Choosing N-representability conditions beyond P, Q and G: 9 electrons in 7 orbitals of MnO₂

MnO₂, linear at the metal. It lies along z. Bond lengths in Å: Mn–O2, Mn–O3 1.61. We keep 9 electrons in 7 localized ROHF/def2-SVP orbitals of the doublet, and freeze the other 32. Filled in the mean field: 1 = dxy(Mn), 2 = πx(Mn–O2), 3 = πy(Mn–O2), 4 = πx(Mn–O3). Half filled: 5 = dx²−y²(Mn). Empty: 6 = πy*(O2–Mn–O3), 7 = πx*(O2–Mn–O3).

H = Σ h_pq E_pq + ½ Σ (pq|rs)(E_pq E_rs − δ_qr E_ps), where E_pq = a_p†a_q + b_p†b_q, and a and b annihilate up and down electrons. Our bounds are for this finite model, defined by these rounded integrals, with h_pq = h_qp, (pq|rs) = (qp|rs) = (rs|pq) and all others zero. Repulsion integrals under 2 were replaced by their mean field. All energies are in millihartree.
h11 = −4640, h22 = −3747, h33 = −3753, h44 = −3115, h55 = −4655, h66 = −4171, h77 = −4099, h24 = 259, h27 = 315, h36 = 331, h47 = −624
(11|11) = 883, (11|22) = 381, (11|33) = 381, (11|44) = 381, (11|55) = 850, (11|66) = 648, (11|77) = 648, (22|22) = 599, (22|33) = 549, (22|44) = 224, (22|55) = 382, (22|66) = 402, (22|77) = 421, (33|33) = 599, (33|44) = 221, (33|55) = 382, (33|66) = 421, (33|77) = 402, (44|44) = 599, (44|55) = 382, (44|66) = 402, (44|77) = 421, (55|55) = 895, (55|66) = 652, (55|77) = 652, (66|66) = 604, (66|77) = 565, (77|77) = 604
(12|12) = 6, (13|13) = 6, (14|14) = 6, (15|15) = 19, (16|16) = 24, (17|17) = 24, (23|23) = 25, (24|24) = 13, (25|25) = 6, (26|26) = 9, (27|27) = 120, (35|35) = 6, (36|36) = 120, (37|37) = 9, (45|45) = 6, (46|46) = 9, (47|47) = 120, (56|56) = 24, (57|57) = 24, (67|67) = 19
(11|24) = −69, (11|27) = −156, (11|36) = −156, (11|47) = 156, (22|27) = 104, (22|36) = 86, (22|47) = 79, (33|24) = −3, (33|27) = 86, (33|36) = 104, (33|47) = 74, (44|27) = −79, (44|36) = −74, (44|47) = −104, (55|24) = −70, (55|27) = −158, (55|36) = −158, (55|47) = 158, (66|24) = −41, (66|27) = −84, (66|36) = −93, (66|47) = 84, (77|24) = −45, (77|27) = −93, (77|36) = −84, (77|47) = 93
(12|14) = −4, (12|17) = −11, (12|35) = −3, (12|56) = 5, (13|16) = −11, (13|25) = 3, (13|45) = −2, (13|57) = −5, (14|17) = 11, (14|35) = 2, (14|56) = −5, (16|25) = −5, (16|45) = 5, (16|57) = 10, (17|35) = 5, (17|56) = −10, (23|26) = 9, (23|37) = 9, (23|46) = 3, (23|67) = 10, (24|27) = 30, (24|36) = 25, (24|47) = −30, (25|45) = −4, (25|57) = −11, (26|34) = 2, (26|37) = 9, (26|46) = −2, (26|67) = −4, (27|36) = 103, (27|47) = −25, (34|37) = 2, (34|46) = −2, (34|67) = −2, (35|56) = −11, (36|47) = −20, (37|46) = −2, (37|67) = −4, (45|57) = 11, (46|67) = 4

How cheaply can we bound the energy E of the lowest doublet to within 1? The variational 2-RDM (two-electron reduced density matrix) lower bound, or bootstrap, is a semidefinite program. Its unknowns are the one- and two-body moments (expectation values), and it minimizes ⟨H⟩ under conditions that the true state meets. The moments that it finds, the minimizer, need not be those of any state. They can be taken real, and averaged over spin rotations and the changes of orbitals' signs that leave H unchanged. For an open shell, averaging over rotations makes the program smaller but the bound weaker. We start with the sum rules ⟨N⟩ = 9, ⟨E_pq N⟩ = 9⟨E_pq⟩ and ⟨S²⟩ = ¾, and with ⟨O†O⟩ ≥ 0 for every O that removes two electrons (the P condition), adds two (Q) or moves one (G). At each step we try further conditions, going on to larger ones, up to a limit, if none gains much. We shortlist them by their results, and from that list keep the cheapest that meets the target, or else the cheapest that gains at least three quarters as much as the best.

For orbital 1, say, n1 = E11, m1 = 2 − n1, q1 = n1 − 1, S1 is its spin, and z1 and s1 project on zero and single occupation. A configuration lists the number of electrons in each orbital. The upper bound comes from a trial state, here the lowest doublet eigenvector, at −20199.58. Its main configurations, with their weights rounded down, are 2222100 83.8%, 2112111 4.4%, 2212110 2.1%, 2202120 1.9%, 2220102 1.5%, 2022102 1.3%. Numbers are computed in floating point unless they are called proved. Proved bounds are rounded outwards. Unproved energies and gains can be off by 1 in their last digit, as we round them so that they add up. Working uses the printed numbers, an expectation value given without working uses the unrounded moments, and a 0 may be a small number rounded.

Step 1. P, Q and G give −20227.28, which leaves a gap of 27.70. We show a few of the moments, rounded, in units of 10⁻³. We mostly pick ones that differ a lot from the trial state's, or that a test below depends on.
moment | meaning | trial state | minimizer
m1 | holes in dxy(Mn) | 27 | 440
s5 | dx²−y²(Mn) singly occupied | 994 | 765
m1m4 | holes in dxy(Mn) times holes in πx(Mn–O3) | 3 | 158
m1q5 | holes in dxy(Mn) times excess electrons in dx²−y²(Mn) | −3 | 295
S1·S3 | spin correlation of dxy(Mn) and πy(Mn–O2) | 0 | −30
S3·S5 | spin correlation of πy(Mn–O2) and dx²−y²(Mn) | −19 | −108
E74 | an electron from πx(Mn–O3) to πx*(O2–Mn–O3) | 56 | 111
Against the trial state, the minimizer changes the terms of H that move no electrons by +28.8. Among the others, it saves most on moving an electron from πx(Mn–O3) to πx*(O2–Mn–O3) (−14.1), then a pair from πx(Mn–O3) to πx*(O2–Mn–O3) (−12.8), then an electron from πy(Mn–O2) to πy*(O2–Mn–O3) (−10.3).

Erdahl's T1 condition is ⟨O†O + OO†⟩ ≥ 0 for any sum O of products of three annihilators. The three-body terms cancel. T2 is like T1, but for products of a creator followed by two annihilators. The negative eigenvalues of the whole T1 matrix, over spin orbitals, add up to −558 in those units, with most weight on products of the orbitals 467 (17%), 356 (6%), 127 (6%) and 117 (6%). Those of T2 add up to −4063, led by 1†46 (4%), 3†35 (3%), 5†37 (3%) and 6†17 (2%).

To find the numbered tests, we scan thousands of simple inequalities at the minimizer, and pick a few that it breaks, favouring short ones with a large estimated gain.

(1) W = 2 S3·S5 + S1·S3 vanishes unless πy(Mn–O2) has an unpaired electron. If only orbital 5 has one too, W ≥ −3/2, and if only 1 has, W ≥ −¾. If both have, W is ¾ in the quartet and −¾ ± ½√3 in the doublets. So, rounding down, W ≥ −(13/8) s3.
⟨(13/8) s3 + 2 S3·S5 + S1·S3⟩ = (13/8)(97) + 2(−108) + (−30) ≈ −88, which is impossible. The trial state gives 82. Mixing in 88/170 ≈ 52% of the trial state would repair it, so alone it can close at most that much of the gap.

(2) An orbital that is empty or doubly occupied acts as a spin ½ (Anderson's pseudospin), which adding a pair flips. W = ¼[(n1 − 1)(n4 − 1) + (E14² + E41²)] is a product of the pseudospins of dxy(Mn) and πx(Mn–O3). It is ¼ or −¾ if neither is singly occupied, and otherwise 0. So W ≤ ¼(1 − s1).
⟨¼(1 − s1) − W⟩ = ⟨¼ m4 + ½ z1 − ¼ m1m4 − ½ E41²⟩ = ¼(106) + ½(25) − ¼(158) − ½(44) = −22.5, which is impossible. The trial state gives 7.5. So alone it can close at most 22.5/30 ≈ 75% of the gap.

(3) X = m1 − q5, or 3 less the electrons in dxy(Mn) and dx²−y²(Mn), takes integer values, so X² ≥ X.
⟨X⟩ = ⟨m1 − q5⟩ = 440 − 215 = 225
⟨X²⟩ = ⟨1 + m1 + 2 z1 − s5 − 2 m1q5⟩ = 1000 + 440 + 2(25) − 765 − 2(295) = 135
⟨½X(X − 1)⟩ = ½(135) − ½(225) = −45, which is impossible. The trial state gives 14.8. So alone it can close at most 45/59.8 ≈ 75% of the gap.

T2′ extends T2 by letting each of its two squares add its own single annihilators, on any of the same orbitals, to O. Braces limit O to some orbitals. Three sets in braces give the orbitals for each of O's three factors. Doublet or quartet limits O to that spin. We can ask that a few orbitals have a positive reduced density matrix, with only the electron numbers and spins that the other orbitals can complete. Its higher moments are new unknowns, shared with any other condition on those orbitals. A triangle inequality says that the probabilities of an occupation pattern on three spin orbitals and of its opposite have a nonnegative sum.
A condition's cost is its number of Lagrange multipliers: one for an equation or inequality, and r(r + 1)/2 for each spin block with r rows, which makes 3724 for P, Q and G. Its least eigenvalue is that of its matrix at the current minimizer, in the moments' units, with a row for each distinct product of operators. Its gain is the rise in the bound when we add it and solve again. A density matrix has a row for each allowed state. Higher moments are chosen to make the least eigenvalue as large as possible, even where kept conditions share them.
To search for good orbitals for a type of condition, we estimate the gains of many choices, solve with up to three of the most promising, and list the best. Other candidates may just take the orbitals of a numbered test. In all we solve with 25 conditions, and list 12. From a long list like this one we also drop some at random, but never the best of all.
condition | cost | least eigenvalue | gain
(1) alone | 1 | – | 0.18
(2) alone | 1 | – | 0.21
(3) alone | 1 | – | 0.60
(3) for every choice of orbitals | 21 | – | 0.60
(2) for every choice of orbitals | 42 | – | 0.54
density matrix of {1,4,5} | 104 | −3.1 | 2.34
T2′ on {2,4,7}†{4}{3,6} | 274 | −18 | 0.75
density matrices of {1,4,5}, {1,4,6}, {1,5,6} and {4,6,7} | 416 | −3.2 | 4.53
T2′ on {4,6,7} | 606 | −11 | 1.32
all triangle inequalities | 728 | −24 | 0.09
T1 on {2,3,4,6,7} | 875 | −45 | 0.46
quartet T2 on {3,4,7}†{2,4,5,6,7}{3,4,5,6,7} | 1035 | −25 | 0.71
We keep the density matrices of {1,4,5}, {1,4,6}, {1,5,6} and {4,6,7}, and the gap falls to 23.17.

Step 2.
moment | meaning | trial state | minimizer
m1 | holes in dxy(Mn) | 27 | 399
s5 | dx²−y²(Mn) singly occupied | 994 | 776
S1·S3 | spin correlation of dxy(Mn) and πy(Mn–O2) | 0 | −30
S3·S5 | spin correlation of πy(Mn–O2) and dx²−y²(Mn) | −19 | −97
E74 | an electron from πx(Mn–O3) to πx*(O2–Mn–O3) | 56 | 96

The negative eigenvalues of T2 add up to −2854, led by 3†35 (4%), 3†36 (3%), 3†25 (3%) and 6†56 (3%).

(4) While πy(Mn–O2) holds one electron, the other orbitals have spin 0 or 1, to make ½ in all. Then S3·S = ½(S² + S3² − (S − S3)²) is ¾ or −¼. So S3·S ≥ −¼ s3.
⟨S3·S⟩ = ⟨¾ s3 + S1·S3 + S2·S3 + S3·S4 + S3·S5 + S3·S6 + S3·S7⟩ = ¾(92) + (−30) + (−10) + 2 + (−97) + (−43) + 8 = −101
⟨¼ s3 + S3·S⟩ = ¼(92) + (−101) = −78, which is impossible. The trial state gives 9.2.

(5) The spin of πy(Mn–O2) can't pair fully with dx²−y²(Mn) and πy*(O2–Mn–O3) at once. They have spin j ≤ 1, and its product with a spin ½ is at least −(j + 1)/2. So S3·(S5 + S6) ≥ −s3.
⟨s3 + S3·S5 + S3·S6⟩ = 92 + (−97) + (−43) = −48, which is impossible. The trial state gives 10.8.

We solve with 34 conditions, and list 12.
condition | cost | least eigenvalue | gain
(4) alone | 1 | – | 0.57
(4) for every choice of orbitals | 7 | – | 0.91
density matrix of {1,4,5} | 104 | 0 | 0.00
(5) for every choice of orbitals | 105 | – | 0.16
quartet T2 on {3,5,6}†{3,5,6,7}{4,5,6,7} | 465 | −28 | 0.23
density matrix of {1,4,5,7} | 847 | −0.45 | 3.29
T2 on {1,4,5,6,7}†{4}{1,5,6,7} | 1030 | −14 | 0.91
T2′ on {2,4,7}†{4,7}{3,5,6} | 1347 | −18 | 0.63
T2′ on {1,4,5,7} | 2928 | −27 | 2.66
T2′ on {3,4,6,7}†{4,6,7}{2,3,4,7} | 4761 | −23 | 3.13
T2 on {1,2,3,4,5,7}†{4,5,7}{3,4,6,7} | 8745 | −21 | 1.41
quartet T2 | 10878 | −33 | 5.12
The last addition has cut the gain of the density matrix of {1,4,5} from 2.34 to 0.00. We keep quartet T2, and the gap falls to 18.05.

Step 3.
moment | meaning | trial state | minimizer
m1 | holes in dxy(Mn) | 27 | 401
q5 | excess electrons in dx²−y²(Mn) | −3 | 253
s5 | dx²−y²(Mn) singly occupied | 994 | 713
E74 | an electron from πx(Mn–O3) to πx*(O2–Mn–O3) | 56 | 81
E71E65 | electrons from dxy(Mn) to πx*(O2–Mn–O3) and from dx²−y²(Mn) to πy*(O2–Mn–O3) | 65 | 267

The negative eigenvalues of T1 add up to −108, led by 477 (22%), 277 (17%), 156 (9%) and 467 (6%). Those of T2 add up to −985, led by 5†47 (3%), 7†56 (3%), 1†27 (3%) and 7†16 (3%).

We solve with 7 conditions, and list 6.
condition | cost | least eigenvalue | gain
density matrix of {1,4,5,7} | 847 | −0.34 | 2.93
density matrix of {1,5,6,7} | 847 | −0.95 | 3.54
all of T1 | 6958 | −21 | 1.32
T2 on {1,2,3,4,5,6,7}†{1,6,7}{1,2,4,5,6,7} | 21525 | −28 | 1.89
T2′ on {1,2,3,5,6,7} | 30201 | −37 | 6.45
T2′ on {1,3,4,5,6,7}†{1,2,3,5,6,7}{1,2,3,4,5,6,7} | 53754 | −59 | 10.00
We keep T2′ on {1,3,4,5,6,7}†{1,2,3,5,6,7}{1,2,3,4,5,6,7}, and the gap falls to 8.05.

We stop here, as the conditions have grown too costly.

These three additions cost 65048, and fall short of the target. Leaving out each addition in turn would lose 0.25, 0.21 and 10.00. For comparison, P, Q and G would leave 24.87 with all of T1 at a cost of 6958, or 4.40 with all of T2′ at a cost of 74781.

For the member of the multiplet with Sz = S, which S₊ annihilates, instead of the average over rotations, P, Q and G alone would cost 10675 and leave an energy gap of 18.15.

For the conditions that we kept, the Lagrange multipliers write H as a constant plus terms with nonnegative expectation values (a sum-of-squares certificate, too long to print). Rounding them and the trial state, checking in exact arithmetic and rounding the result outwards proves −20207.64 ≤ E ≤ −20199.58.
Evaluating the certificate in the trial state shows where the remaining gap is, rounded so as to add up: 0.46 in Q, 1.34 in G, 0.45 in the density matrices of {1,4,5}, {1,4,6}, {1,5,6} and {4,6,7}, 0.41 in quartet T2 and 5.39 in T2′ on {1,3,4,5,6,7}†{1,2,3,5,6,7}{1,2,3,4,5,6,7}. The other condition has under 0.01.